7 to 40 fermions held together by a power-law potential

N identical fermions move in the three-dimensional continuum at zero total momentum, with H = Σpᵢ²/2m + Σv(rᵢⱼ) over all pairs and v(r) = −1/√r. Units are ħ = m = 1. They have two spin states. Bound the bottom E of the spectrum when these hold 4 + 3, 6 + 6 or 20 + 20 particles.

Bounds are rounded outwards (lower ones down, upper ones up), with each boson energy in the summary rounded up. Gaps come from the printed numbers.

Pairs. At zero total momentum H is the sum over pairs of ap² + v with a = 2/N (Hall–Post), so an even pair is above that operator's lowest even level, and an odd pair above its lowest odd one (0 if there is none). Even pairs outnumber odd ones by at most Σ(column − row) over the Young diagram whose columns are the spin populations.
Stars. H is also half the sum, over each choice of a central particle, of the others moving independently around it in ap² + v with a = 1/(N − 1) (Lévy-Leblond). They must fill its levels by Pauli's rule. Let Fₙ be the sum of the lowest n states; labels such as 1p count the levels within a partial wave. A spin state with n particles then contributes [(N − n)Fₙ + nFₙ₋₁]/2.
Upper bounds come from determinants of oscillator orbitals, the lowest being exp(−r²/2s), filled in the order x, y, z, xx, xy, xz, yy, …. With Q quanta, their internal kinetic energy is (Q + (3/2)(N − 1))/2s, and their potential energy is a sum of Talmi integrals Iₖ, the means of v in the densities r²ᵏ exp(−r²/2s). As v is concave in r², any tangent α + λr² lies above it, and that solvable problem bounds E from the same side (envelope theory).

N = 4 + 3. At a = 2/7 the even and odd levels are at least −0.6651 and −0.4352. The diagram gives −6, so on average at least 13.5 of the 21 pairs are odd, and E ≥ 7.5 × (−0.6651) + 13.5 × (−0.4352) ≥ −10.87. At a = 1/6 the lowest states are at or above −0.7960 (1s) and −0.5209 (1p ×3), so E ≥ 1.5 F₄ + 4 F₃ + 1.5 F₂ = 1.5 × (−2.3587) + 4 × (−1.8378) + 1.5 × (−1.3169) ≥ −12.87. The determinant has Q = 5 and ⟨H⟩ = 7/s + 6I₀ + (25/2)I₁ + (5/2)I₂. At s = 2.16, I₀, I₁, … ≈ −0.7094, −0.5912, −0.5321, so ⟨H⟩ ≈ 3.241 − 12.977 and E ≤ −9.73. The tangent at r = 3.39 has α ≈ −0.6789 and λ ≈ 0.01182, so E ≤ 21α + 14√(14λ) ≤ −8.56.

N = 6 + 6. At a = 1/6 the even and odd levels are at least −0.7960 and −0.5209. The diagram gives −24, so at least 45 of the 66 pairs are odd, and E ≥ 21 × (−0.7960) + 45 × (−0.5209) ≥ −40.16. At a = 1/11 the lowest states are at or above −0.9742 (1s), −0.6375 (1p ×3), −0.5854 (2s) and −0.4927 (1d ×5), so E ≥ 6 F₆ + 6 F₅ = 6 × (−3.9648) + 6 × (−3.4721) ≥ −44.63. The determinant has Q = 14 and ⟨H⟩ = 15.25/s + (897/64)I₀ + (609/16)I₁ − (33/32)I₂ + (189/16)I₃ + (201/64)I₄. At s = 1.4, I₀, I₁, … ≈ −0.79065, −0.65888, −0.59299, −0.55063, −0.52004, so ⟨H⟩ ≈ 10.893 − 43.686 and E ≤ −32.79. The tangent at r = 2.97 has α ≈ −0.7253 and λ ≈ 0.01645, so E ≤ 66α + 30.5√(24λ) ≤ −28.70.

N = 20 + 20. At a = 1/20 the even and odd levels are at least −1.190 and −0.778. The diagram gives −360, so at least 570 of the 780 pairs are odd, and E ≥ 210 × (−1.190) + 570 × (−0.778) ≥ −693.4. At a = 1/39 the lowest states are at or above −1.486 (1s), −0.972 (1p ×3), −0.893 (2s), −0.752 (1d ×5), −0.712 (2p ×3), −0.670 (3s) and −0.625 (1f ×7), so E ≥ 20 F₂₀ + 20 F₁₉ = 20 × (−15.611) + 20 × (−14.986) ≥ −612.0. The determinant has Q = 90 and ⟨H⟩ ≈ 74.25/s − 518.69/s^(1/4). At s = 0.475, ⟨H⟩ ≈ 156.32 − 624.79 and E ≤ −468.4. The tangent at r = 2.03 has α ≈ −0.8773 and λ ≈ 0.04258, so E ≤ 780α + 148.5√(80λ) ≤ −410.2.

Summary. The first bound puts every pair in the even level. The gap is between the best lower bound and the upper one, relative to the size of the lower bound.
N | no Pauli rule | parity | stars | upper bound | gap
4 + 3 | −13.97 | −10.87 | −12.87 | −9.73 | 10% (parity)
6 + 6 | −52.54 | −40.16 | −44.63 | −32.79 | 18% (parity)
20 + 20 | −928.2 | −693.4 | −612.0 | −468.4 | 23% (stars)
Subtracting the energy of a Gaussian state of as many bosons proves that antisymmetry costs at least −10.87 + 13.56 = 2.69 for N = 7, −40.16 + 51.00 = 10.84 for N = 12 and −612.0 + 900.4 = 288.4 for N = 40.